Diamagnetism and the Landau bound combined

(a) A particle in the plane has H = Π² + V, where Π = p − A and ħ = 2m = 1. The field curl A is B = 3r² + 2, and V = r²/2 + 2r. Enclose its lowest energy E₀ over all angular momenta.
(b) As in (a), with B = 3r² + 4.
(c) As in (a), with B = 3r² + 8.

Bounds are rounded outwards (lower ones down, upper ones up). Gaps and percentages come from the rounded numbers as printed.

(a) As [Π₁, Π₂] = iB, Π² − B is a square. By the diamagnetic inequality also Π² ≥ div W − W² for any radial field W, with div W = W′ + W/r. Mixing them in shares θ and 1 − θ gives H ≥ U = V + θB + (1 − θ)(div W − W²).

θ = 1 has U = 7r²/2 + 2r + 2, and so E₀ ≥ 2.

θ = 0 with W = 2r/3 + 1/3 has
  U = r²/2 + 2r + (−4r²/9 − 4r/9 + 11/9 + 1/(3r)) = r²/18 + 14r/9 + 11/9 + 1/(3r)
  r(U − 8/3) = r³/18 + 14r²/9 − 13r/9 + 1/3 = (r − 1/2)²(r/18 + 37/48) + (121/144)(r − 9/22)² ≥ 0
so E₀ ≥ 8/3 > 2.66.

θ = 2/3 with W = 5r/2 + 1/2 has
  U = r²/2 + 2r + (2/3)(3r² + 2) + (1/3)(−25r²/4 − 5r/2 + 19/4 + 1/(2r)) = 5r²/12 + 7r/6 + 35/12 + 1/(6r)
  r(U − 23/6) = 5r³/12 + 7r²/6 − 11r/12 + 1/6 = (r − 1/3)²(5r/12 + 13/9) + 1/162 ≥ 0
so E₀ ≥ 23/6 > 3.83.

Upper bound. Take A azimuthal, of size 3r³/4 + r. Radial states see the potential 9r⁶/16 + 3r⁴/2 + 3r²/2 + 2r. The state ψ = e^(−a²r²/2) has ⟨rⁿ⁺²⟩/⟨rⁿ⟩ = (n + 2)/(2a²) and ⟨r⟩ = √π/(2a), and kinetic energy a². So ⟨H⟩ = a² + 27/(8a⁶) + 3/a⁴ + 3/(2a²) + √π/a, which has a minimum near a = 1.61, and a = 5/3 gives E₀ ≤ 25/9 + 19683/125000 + 243/625 + 27/50 + 3√π/5 < 4.93.

So 3.83 ≤ E₀ ≤ 4.93, a gap of 31% of ⟨Π²⟩ (3.57). Numerically (uncertified) E₀ ≈ 4.885. On the same scale the lower bounds 2.00, 2.66 and 3.83 miss it by 81%, 62% and 30%, and the upper by 1.3%.

(b) θ = 1 has U = 7r²/2 + 2r + 4, and so E₀ ≥ 4.

θ = 0 with W = r/2 + 1/2 has
  U = r²/2 + 2r + (−r²/4 − r/2 + 3/4 + 1/(2r)) = r²/4 + 3r/2 + 3/4 + 1/(2r)
  r(U − 5/2) = r³/4 + 3r²/2 − 7r/4 + 1/2 = (r − 1/2)²(r/4 + 55/32) + (1/32)(r − 3/2)² ≥ 0
so E₀ ≥ 5/2 = 2.5.

θ = 3/4 with W = 3r + 1/2 has
  U = r²/2 + 2r + (3/4)(3r² + 4) + (1/4)(−9r² − 3r + 23/4 + 1/(2r)) = r²/2 + 5r/4 + 71/16 + 1/(8r)
  r(U − 21/4) = r³/2 + 5r²/4 − 13r/16 + 1/8 = (r − 3/10)²(r/2 + 219/160) + (29/160)(r − 1/10)² ≥ 0
so E₀ ≥ 21/4 = 5.25.

Upper bound. Take A azimuthal, of size 3r³/4 + 2r. Radial states see the potential 9r⁶/16 + 3r⁴ + 9r²/2 + 2r. The state ψ = e^(−a²r²/2) has ⟨rⁿ⁺²⟩/⟨rⁿ⟩ = (n + 2)/(2a²) and ⟨r⟩ = √π/(2a), and kinetic energy a². So ⟨H⟩ = a² + 27/(8a⁶) + 6/a⁴ + 9/(2a²) + √π/a, which has a minimum near a = 1.81, and a = 7/4 gives E₀ ≤ 49/16 + 13824/117649 + 1536/2401 + 72/49 + 4√π/7 < 6.302.

So 5.250 ≤ E₀ ≤ 6.302, a gap of 21% of ⟨Π²⟩ (5.12). Numerically (uncertified) E₀ ≈ 6.2681. On the same scale the lower bounds 4.000, 2.500 and 5.250 miss it by 44%, 74% and 20%, and the upper by 0.66%.

(c) θ = 1 has U = 7r²/2 + 2r + 8, and so E₀ ≥ 8.

θ = 0 with W = r/2 + 1/2 has
  U = r²/2 + 2r + (−r²/4 − r/2 + 3/4 + 1/(2r)) = r²/4 + 3r/2 + 3/4 + 1/(2r)
  r(U − 12/5) = r³/4 + 3r²/2 − 33r/20 + 1/2 = (r − 1/2)²(r/4 + 7/4) + 3r/80 + 1/16 ≥ 0
so E₀ ≥ 12/5 = 2.4.

θ = 9/10 with W = 5r + 1 has
  U = r²/2 + 2r + (9/10)(3r² + 8) + (1/10)(−25r² − 10r + 9 + 1/r) = 7r²/10 + r + 81/10 + 1/(10r)
  r(U − 35/4) = 7r³/10 + r² − 13r/20 + 1/10 = (r − 1/3)²(7r/10 + 7/15) + (r − 5/24)² + 41/8640 ≥ 0
so E₀ ≥ 35/4 = 8.75.

Upper bound. Take A azimuthal, of size 3r³/4 + 4r. Radial states see the potential 9r⁶/16 + 6r⁴ + 33r²/2 + 2r. The state ψ = e^(−a²r²/2) has ⟨rⁿ⁺²⟩/⟨rⁿ⟩ = (n + 2)/(2a²) and ⟨r⟩ = √π/(2a), and kinetic energy a². So ⟨H⟩ = a² + 27/(8a⁶) + 12/a⁴ + 33/(2a²) + √π/a, which has a minimum near a = 2.21, and a = 9/4 gives E₀ ≤ 81/16 + 512/19683 + 1024/2187 + 88/27 + 4√π/9 < 9.604.

So 8.750 ≤ E₀ ≤ 9.604, a gap of 9.8% of ⟨Π²⟩ (8.68). Numerically (uncertified) E₀ ≈ 9.5909. On the same scale the lower bounds 8.000, 2.400 and 8.750 miss it by 18%, 83% and 9.7%, and the upper by 0.15%.